Particular solutions in a convex quadrilateral

The vertices are A(0, 0), B(4, 0), C(2, 1) and D(1, 1), anticlockwise. Enclose the lowest eigenvalues of the continuum −∇² with hard walls.

Bounds are rounded outwards (lower ones down, upper ones up), and the relative error ε is rounded up.

In polar coordinates about a corner, with θ = 0 on the next side and continuous across the polygon, write [ν] = J_ν(3.54r) sin νθ. If ν is a multiple of 180°/angle, this vanishes on both adjacent sides. The sum u of the terms below solves −∇²u = 3.54²u exactly, and is fitted to be small on the walls. Every fit starts from an accurate finite-element estimate of the level.

corner | angle | terms | r, θ at (1.6, 0.4) | value there
A | 45° | −0.08[4] + 0.24[8] | 1.649, 14.0° | −0.014
B | 26.57° | 0.39[6.776] | 2.433, 17.1° | 0.118
C | 153.43° | 1.15[1.173] + 0.41[3.519] + 0.14[4.693] + 0.02[5.866] + 0.3[7.039] | 0.7211, 56.3° | 0.519
D | 135° | 1[4/3] + 0.03[8/3] + 0.2[4] + 0.17[16/3] − 0.09[20/3] | 0.8485, 90.0° | 0.381

side | u at its midpoint, corner by corner | proved bound on its size along the side
AB | 0.161 − 0.174 = −0.013 | 0.021
BC | 0.063 − 0.084 = −0.021 | 0.030
CD | −0.036 + 0.053 = 0.017 | 0.025
DA | −0.077 + 0.062 = −0.015 | 0.035

On the disc of radius 0.4 about (1.6, 0.4), the angular mean of u is 1.004 J₀(3.54r), whose square integrates to 1.004²π×0.4²(J₀² + J₁²), with J₀ = 0.558 and J₁ = 0.545 at the rim. So ‖u‖ ≥ 0.555. Then ε = (wall maximum)√area/‖u‖ ≤ 0.035√2.5/0.555 ≤ 0.10, and Moler–Payne puts a level between 3.54²/(1 ± ε), in [11.3, 14.0]. It is λ₁, since finite elements prove λ₂ ≥ 19.5. Longer sums, with the wavenumber refitted, give:

terms | relative error ε | lower | upper | time
16 | 0.075 | 11.6 | 13.6 | 0.1 s
24 | 0.043 | 12.0 | 13.2 | 0.2 s
32 | 0.0058 | 12.53 | 12.69 | 0.2 s
40 | 0.00098 | 12.595 | 12.621 | 0.3 s
48 | 0.00032 | 12.6042 | 12.6124 | 0.4 s

With one corner left out and all 32 terms placed at the others, ε is 0.14 without D (ν = 4/3), 0.089 without C (ν = 1.173), 0.0069 without A (ν = 4) and 0.0041 without B (ν = 6.776).

Higher levels are enclosed in the same way, and numbered by finite-element bounds on their neighbours.

level | the one before ≤ | the next ≥ | ε, 48 terms | enclosure
2 | 12.7 | 28.2 | 8.6×10⁻⁵ | 19.7481 to 19.7516
3 | 19.8 | 37.5 | 5.5×10⁻⁵ | 28.5909 to 28.5941
4 | 28.6 | 42.8 | 0.00063 | 38.087 to 38.136